A two-dimensional donor with Rashba and Dresselhaus couplings, in an in-plane Zeeman field

In effective atomic units, H = ½p² + 1.5σ_xp_y − ½σ_yp_x − 0.25σ_x − 1/r, with Pauli matrices σ. The Rashba and Dresselhaus constants are 1 and 0.5, with x along [110]. Enclose E, the lowest level with even parity under x → −x combined with σ_x, in the 2D continuum.

Bounds are rounded outwards (lower ones down, upper ones up), and each ε up to which W ≥ 0 is proved is rounded down. Gaps and percentages come from the printed numbers.

Without the attraction, H₀ has the lowest band ½p² − √((1.5p_y − 0.25)² + (½p_x)²). At its minimum the spin lies along the field, and the energy is E₀ = −1.5²/2 − 0.25 = −1.375. Below, a label (m, spin) stands for its normalized projection on the mirror sector, so that m = 0 with ↑ has the spinor (|↑⟩ + |↓⟩)/√2.

Absorbing the coupling into a matrix gauge field costs at most (0.25 + 2.25)/2, so the diamagnetic inequality gives E ≥ −2 − 1.25 − 0.25 = −3.5. Giving 0.285p² to the attraction puts its lowest level in this sector, n = 1/2, at −2/0.57. Then the band of H₀ − 0.285p² starts at −1.5²/0.86 − 0.25 = −493/172. Together, E ≥ −6.376. From above, the trial function e^(−λr) with n, m, spin = 1/2, 0, ↑ has ⟨H⟩ = 0.5λ² − 2λ − 0.25, and λ = 2 gives E ≤ −2.25.

To prove E ≥ ε, show that H − ε has no negative eigenvalue. For a share t of the kinetic energy, write H − ε = [t(p² + λ²)/2 − 1/r] + W. The bracket is diagonal in the Sturmians, which are Coulomb functions with the common exponent λ and ⟨1/r⟩ = 1. Its entries are tλn − 1, with n = radial nodes + |m| + ½, so only the first few are negative. If W ≥ 0, then W ≥ WP(PWP)⁻¹PW for any projector P (Aronszajn), and with P on a few Sturmians that leaves a finite matrix. For one function φ, with w = ⟨s, Wφ⟩ on each Sturmian s, the determinant changes sign, so that one negative eigenvalue is lifted, if ⟨φ, Wφ⟩ + Σw²/(tλn − 1) < 0. Sturmians left out of a table have w = 0.

Take t = 0.41, λ = 3 and ε = −4.04. Then the band of H₀ − 0.205p² starts at −1.5²/1.18 − 0.25 = −509/236. That is at least ε + tλ²/2 = −2.195, so W ≥ 0. For the single Sturmian φ with n, m, spin = 1/2, 0, ↑,
  Wφ = [0.885/r − 0.46 + 1.5σ_xp_y − ½σ_yp_x − 0.25σ_x]φ.
The table has each operator's element between s and φ at λ = 1. By scaling, w is their sum with the weights −0.46/3 ≈ −0.15333, 1.5, −0.5 and −0.25/3 ≈ −0.083333, plus 0.885 for s = φ.
s (n, m, spin) | overlap | σ_xp_y | σ_yp_x | σ_x | w | tλn − 1 | w²/(tλn − 1)
1/2, 0, ↑ | 1/2 | 0 | 0 | 1/2 | 0.76667 | −0.385 | −1.5267
3/2, 0, ↑ | −1/2 | 0 | 0 | −1/2 | 0.11833 | 0.845 | 0.016570
3/2, 1, ↑ | 0 | √2/4 | √2/4 | 0 | 0.35355 | 0.845 | 0.14793
3/2, 1, ↓ | 0 | √2/4 | −√2/4 | 0 | 0.70711 | 0.845 | 0.59172
The last column and ⟨φ, Wφ⟩ = 0.76667 add up to −0.0038 < 0. That lifts the bracket's only negative entry, so E ≥ −4.04.

A mixture φ = Σ c·s does better, at t = 0.42, λ = 2.5 and ε = −3.55. Then the band of H₀ − 0.21p² starts at −1.5²/1.16 − 0.25 = −127/58. That covers ε + tλ²/2 = −2.2375. With ⟨X⟩ for ⟨s, Xφ⟩ at λ = 2.5,
  w = ⟨s, Wφ⟩ = 1.45·n·c + 0.425⟨1⟩ + 1.5⟨σ_xp_y⟩ − 0.5⟨σ_yp_x⟩ − 0.25⟨σ_x⟩.
s (n, m, spin) | c | ⟨1⟩ | ⟨σ_xp_y⟩ | ⟨σ_yp_x⟩ | ⟨σ_x⟩ | w | tλn − 1 | w²/(tλn − 1)
1/2, 0, ↑ | 10 | 2.000 | −1.061 | 0.3536 | 2.000 | 5.832 | −0.475 | −71.60
3/2, 0, ↑ | 0 | −2.000 | 0 | 0 | −2.000 | −0.3500 | 0.575 | 0.21
3/2, 1, ↑ | −1 | −0.6000 | 3.536 | 3.536 | −1.200 | 1.406 | 0.575 | 3.438
3/2, 1, ↓ | −2 | −1.200 | 3.536 | −3.536 | −0.6000 | 2.362 | 0.575 | 9.703
5/2, 0, ↑ | 0 | 0 | 1.061 | −0.3536 | 0 | 1.768 | 1.625 | 1.924
5/2, 1, ↑ | 0 | 0.3464 | 0 | 0 | 0.6928 | −0.02598 | 1.625 | 4.2e-4
5/2, 1, ↓ | 0 | 0.6928 | 0 | 0 | 0.3464 | 0.2078 | 1.625 | 0.027
5/2, 2, ↑ | 0 | 0 | −1.732 | −1.732 | 0 | −1.732 | 1.625 | 1.846
5/2, 2, ↓ | 0 | 0 | −0.8660 | 0.8660 | 0 | −1.732 | 1.625 | 1.846
Here Σ cw = 52.19 and the last column sums to −52.61. Their total is negative, so E ≥ −3.55.

Now P takes all Sturmians with n ≤ N. The upper bound is Rayleigh–Ritz's in the same shells, with its own λ, and both are checked in interval arithmetic.
N | functions | λ | t | lower | upper | gap/binding | seconds, given λ
1/2 | 1 | 2.7 | 0.46 | −4.02 | −2.2 | 0.88 | 0.009
3/2 | 4 | 2.6 | 0.4 | −3.533 | −3.27 | 0.13 | 0.009
5/2 | 9 | 2.6 | 0.39 | −3.450 | −3.410 | 0.019 | 0.009
9/2 | 25 | 2.6 | 0.39 | −3.43603 | −3.43536 | 3.3e-4 | 0.01
13/2 | 49 | 2.6 | 0.39 | −3.4358186 | −3.4358086 | 4.9e-6 | 0.01
19/2 | 100 | 2.6 | 0.39 | −3.435815522 | −3.435815505 | 8.2e-9 | 0.02
The binding energy obeys 2.060815505 ≤ E₀ − E ≤ 2.060815522, and relative gaps use its lower end. The earlier lower bounds fall short of the best upper one by 3.1% (diamagnetic inequality), 143% (shared kinetic energy), 29% (one-function projection) and 5.5% (mixture).

Perturbation theory from −2 adds −0.25 at first order, and −1.25 (|m| = 1) at second order. Its total, −3.5000, is below the best lower bound by 3.1% of the binding energy.

Keeping only the lowest angular momenta, at N = 9/2 and the same λ, with t searched afresh:
max abs(m) | its weight in ψ at N = 19/2 (uncertified) | lower | upper
0 | 0.7281 | −3.98 | −2.2
1 | 0.2410 | −3.509 | −3.32
2 | 0.0271 | −3.4450 | −3.421
3 | 0.0034 | −3.43676 | −3.4340

At N = 9/2 and λ = 2.6, a small t leaves more Sturmians with tλn < 1, and a large t makes W ≥ 0 fail sooner:
t | 1/(tλ) | W ≥ 0 is proved up to ε = | lower
0.04 | 9.62 | −1.558 | none found
0.1 | 3.85 | −1.838 | −3.4448
0.2 | 1.92 | −2.333 | −3.4374
0.39 | 0.986 | −3.413 | −3.43603
0.69 | 0.557 | −6.212 | −6.22

The best Ritz function's moments (uncertified), with the first trial's in brackets, are ⟨1/r⟩ ≈ 4.06 (4.00), ⟨r⟩ ≈ 0.489 (0.500), ⟨σ_xp_y⟩ ≈ −1.46 (0), ⟨σ_yp_x⟩ ≈ 0.249 (0) and ⟨σ_x⟩ ≈ 0.978 (1.00).

Other levels, bounded the same way:
sector | level | lower | upper | level − E ≥ | ≤
odd mirror parity | 1 | −2.9505 | −2.9504 | 0.4853 | 0.4855

The sector's lowest level of H + gσ_x is concave in g, and its slope is the mean ⟨σ_x⟩. So the chords between lower bounds at ±g and E ≤ −3.435815505 enclose that mean.
g | lower at g | lower at −g | mean ≥ | ≤
0.07 | −3.367411151 | −3.504320587 | 0.9772 | 0.9787
0.007 | −3.428970360 | −3.442661689 | 0.97787 | 0.97803
0.0008 | −3.435033167 | −3.436597891 | 0.977922 | 0.977983